13 particles with the inverse-cube repulsion 1/r³ in a periodic 2D cell

13 identical classical particles lie in a periodic cell of area 13, which is a rhombus with cos γ = 1/4. They and their images interact by v(r) = 1/r³. Enclose e₀, the least value of the energy per particle e.

Bounds, including those on the frustration, are rounded outwards (lower ones down, upper ones up). Gaps come from the printed bounds.

The edges are 3.664, 3.664, and the wave exp(2πik·x) with indices (n₁ n₂) has k² = q/25.174, where q = 2n₁² + 2n₂² − n₁n₂. Take Ewald's split v = s + w with s = ∫ exp(−τr²) τ^(1/2) dτ/Γ(3/2) over τ > π, and let a hat denote the Fourier transform. Then e = b + ½ Σ s(r) + ½ Σ m ŵ(k). The first sum is over a particle's partners and images, averaged over particles, and the second over k ≠ 0, with m = |Σ exp(2πik·x)|²/169. The constant is b = [ŵ(0) − w(0)]/2 = 4.1888. Both sums are nonnegative, so e₀ ≥ 4.188.

A Bravais lattice fits if its reciprocal basis has integer indices with determinant ±13. The best found are:
basis | q | first three r (partners) | ½ Σ s | ½ Σ m ŵ | e, at most
(3 −1) (1 4) | 23, 30 | 0.956 (2), 1.092 (2), 1.229 (2) | 0.200 | 0.126 | 4.515
(3 2) (2 −3) | 20, 32 | 0.891 (2), 1.127 (2), 1.366 (2) | 0.280 | 0.165 | 4.634
(1 3) (4 −1) | 17, 38 | 0.822 (2), 1.229 (2), 1.381 (2) | 0.442 | 0.239 | 4.870
(2 −1) (3 5) | 12, 53 | 0.69 (2), 1.381 (2), 1.451 (2) | 1.20 | 0.54 | 5.93
None of 304 numerical descents beats the first.

Following Delsarte and Yudin, move a function g(x) = Σ g_k cos(2πk·x)/13 from the first sum to the second. Both stay nonnegative if g lies below s summed over images and g_k ≥ −ŵ(k), and the bound rises by [g₀ − g(0)]/2. Linear programs find g, and Taylor bounds on boxes prove the inequality. Gaps are relative to the 0.326 between b and the upper bound. Unused waves have g_k = 0, so their ½ Σ m ŵ is dropped, which is listed for the best trial on the same scale. The relaxed (dual) optimum can give an unused wave an impossible m ≤ −0.002, and the first with k² < 5.5 is named.
q up to | waves | lower bound | gap | dropped | violated | seconds
8 | 16 | 4.254 | 80% | 39% | m(2 −1) = −0.30 | 0.2
12 | 22 | 4.331 | 56% | 39% | m(3 1) = −0.17 | 0.3
27 | 42 | 4.381 | 41% | 12% | m(4 −1) = −0.24 | 0.5
53 | 90 | 4.460 | 17% | under 0.1% | m(5 −1) = −0.028 | 0.4
83 | 138 | 4.462 | 16% | under 0.1% | m(6 5) = −0.050 | 0.4
125 | 202 | 4.462 | 16% | under 0.1% | m(6 −4) = −0.042 | 0.3
So 4.462 ≤ e₀ ≤ 4.515.

Some waves of the best certificate, with m averaged over those related by symmetry (uncertified; 0 means zero within the solvers' tolerance):
indices | number | q | k | ŵ | ŵ + g_k | m, relaxed | m, trial
(1 0) | 4 | 2 | 0.282 | 4.45 | 4.83 | 0 | 0
(1 1) | 2 | 3 | 0.345 | 3.37 | 3.66 | 0 | 0
(1 −1) | 2 | 5 | 0.446 | 2.09 | 2.23 | 0 | 0
(2 0) | 4 | 8 | 0.564 | 1.12 | 1.13 | 0 | 0
(2 1) | 4 | 8 | 0.564 | 1.12 | 1.12 | 0 | 0
(2 −1) | 4 | 12 | 0.690 | 0.534 | 0.426 | 0 | 0
(2 2) | 2 | 12 | 0.690 | 0.534 | 0.445 | 0 | 0
(3 1) | 4 | 17 | 0.822 | 0.227 | 0.0860 | 0 | 0
(3 0) | 4 | 18 | 0.846 | 0.193 | 0.0785 | 0 | 0
(2 −2) | 2 | 20 | 0.891 | 0.140 | 0.0077 | 0 | 0
(3 2) | 4 | 20 | 0.891 | 0.140 | 0.027 | 0 | 0
(3 −1) | 4 | 23 | 0.956 | 0.0867 | 0 | 0.20 | 0.50
(3 3) | 2 | 27 | 1.036 | 0.0467 | 0 | 0.49 | 0
(4 1) | 4 | 30 | 1.092 | 0.0296 | 0 | 0.26 | 0.50
(3 −2) | 4 | 32 | 1.127 | 0.0220 | 0 | 0.27 | 0
(4 0) | 4 | 32 | 1.127 | 0.0220 | 0 | 0.30 | 0
(4 2) | 4 | 32 | 1.127 | 0.0220 | 0 | 0.24 | 0
(4 −1) | 4 | 38 | 1.229 | 0.00906 | 0.0028 | 0 | 0
(4 3) | 4 | 38 | 1.229 | 0.00906 | 0.0058 | 0 | 0.50
Over all waves, and from unrounded values, the trial's ½ Σ (ŵ + g_k) m is 17% of the gap, with 11% from (4 3), and its pairs' s − g is the rest.

The infinite triangular crystal has e = 4.4464. This cell provably frustrates it, by between 0.015 and 0.069 per particle.